A relativistic kinetic energy with a linear potential in three dimensions

(a) A particle in three dimensions has H = √(p² + M²) + V with M = 0 and V = 2r (ħ = c = 1). Enclose its lowest energy E₀ with angular momentum ℓ = 1.
(b) As in (a), with M = 1/2.
(c) As in (a), with M = 1.

Bounds are rounded outwards (lower ones down, upper ones up), and Kato's constant is rounded down. Gaps and percentages come from the rounded numbers as printed.

(a) Writing ψ = rYf(r), with Y a spherical harmonic, makes f a radial function in 5 dimensions, on which |p| acts as it does there. As e^(−t|p|) preserves positivity, Barta's |p| ≥ (|p|φ)/φ holds for φ > 0. On the Poisson kernel b(b² + r²)^(−3), and on its integral over b, |p| acts as −∂/∂b.

Kato's inequality has the constant π/2 > 25/16 here, so |p| ≥ (25/16)/r. With U = V + (25/16)/r,
  r(U − 7/2) = 2r² − 7r/2 + 25/16 = 2(r − 7/8)² + 1/32 ≥ 0
so E₀ ≥ 7/2 = 3.5.

φ = (1 + r²)^(−2) gives |p| ≥ 4/(1 + r²). With U = V + 4/(1 + r²),
  (r² + 1)(U − 4) = 2r³ − 4r² + 2r = 2r(r − 1)² ≥ 0
so E₀ ≥ 4.

φ = (2401/1600 + r²)^(−3) gives |p| ≥ (49/8 − 40r²/49)/(2401/1600 + r²). With U = V + (49/8 − 40r²/49)/(2401/1600 + r²),
  (1600r² + 2401)(U − 200/49) = 3200r³ − 384000r²/49 + 4802r = 3200r(r − 60/49)² + 9602r/2401 ≥ 0
so E₀ ≥ 200/49 > 4.081.

Upper bound. The state f = e^(−a²r²/2) has ⟨H⟩ = 8a/(3√π) + 16/(3√π·a). That is least near a = 1.41, and a = 3/2 gives E₀ ≤ 4/√π + 32/(9√π) = 68/(9√π) < 4.263.

So 4.081 ≤ E₀ ≤ 4.263, a gap of 4.3% of the height above M + min V (4.22). Numerically (uncertified) E₀ ≈ 4.2247. On the same scale the lower bounds 3.500, 4.000 and 4.081 miss it by 17%, 5.3% and 3.4%, and the upper by 0.91%.

(b) By Cauchy–Schwarz, √(p² + M²) ≥ k|p| + M√(1 − k²) for 0 ≤ k ≤ 1.

Kato's inequality has the constant π/2 > 25/16 here, so |p| ≥ (25/16)/r. With k = 24/25 and U = V + (24/25)((25/16)/r),
  r(U − 24/7) = 2r² − 24r/7 + 3/2 = 2(r − 6/7)² + 3/98 ≥ 0
so E₀ ≥ 24/7 + 7/50 = 1249/350 > 3.568.

φ = (49/64 + r²)^(−2) gives |p| ≥ (7/2)/(49/64 + r²). With k = 24/25 and U = V + (24/25)((7/2)/(49/64 + r²)),
  (64r² + 49)(U − 97/25) = 128r³ − 6208r²/25 + 98r + 623/25 = 128r(r − 11/10)² + (832/25)(r − 711/832)² + 2563/4160 ≥ 0
so E₀ ≥ 97/25 + 7/50 = 201/50 = 4.02.

φ = (36/25 + r²)^(−3) gives |p| ≥ (6 − 5r²/6)/(36/25 + r²). With k = 24/25 and U = V + (24/25)((6 − 5r²/6)/(36/25 + r²)),
  (25r² + 36)(U − 4) = 50r³ − 120r² + 72r = 50r(r − 6/5)² ≥ 0
so E₀ ≥ 4 + 7/50 = 207/50 = 4.14.

Upper bound. The state f = e^(−a²r²/2) has ⟨H⟩ ≤ √(5a²/2 + 1/4) + 16/(3√π·a), by concavity of the root. That is least near a = 1.40, and a = 3/2 gives E₀ ≤ √94/4 + 32/(9√π) < 4.430.

So 4.140 ≤ E₀ ≤ 4.430, a gap of 7.7% of the height above M + min V (3.79). Numerically (uncertified) E₀ ≈ 4.2915. On the same scale the lower bounds 3.568, 4.020 and 4.140 miss it by 19%, 7.2% and 4.0%, and the upper by 3.7%.

(c) Kato's inequality has the constant π/2 > 25/16 here, so |p| ≥ (25/16)/r. With k = 12/13 and U = V + (12/13)((25/16)/r),
  r(U − 27/8) = 2r² − 27r/8 + 75/52 = 2(r − 27/32)² + 123/6656 ≥ 0
so E₀ ≥ 27/8 + 5/13 = 391/104 > 3.75.

φ = (49/64 + r²)^(−2) gives |p| ≥ (7/2)/(49/64 + r²). With k = 12/13 and U = V + (12/13)((7/2)/(49/64 + r²)),
  (64r² + 49)(U − 61/16) = 128r³ − 244r² + 98r + 4151/208 = 128r(r − 1)² + 12(r − 5/4)² + 251/208 ≥ 0
so E₀ ≥ 61/16 + 5/13 = 873/208 > 4.19.

Upper bound. The state f = e^(−a²r²/2) has ⟨H⟩ ≤ √(5a²/2 + 1) + 16/(3√π·a), by concavity of the root. That is least near a = 1.44, and a = 3/2 gives E₀ ≤ √106/4 + 32/(9√π) < 4.58.

So 4.19 ≤ E₀ ≤ 4.58, a gap of 11% of the height above M + min V (3.47). Numerically (uncertified) E₀ ≈ 4.470. On the same scale the lower bounds 3.75 and 4.19 miss it by 21% and 8.1%, and the upper by 3.2%.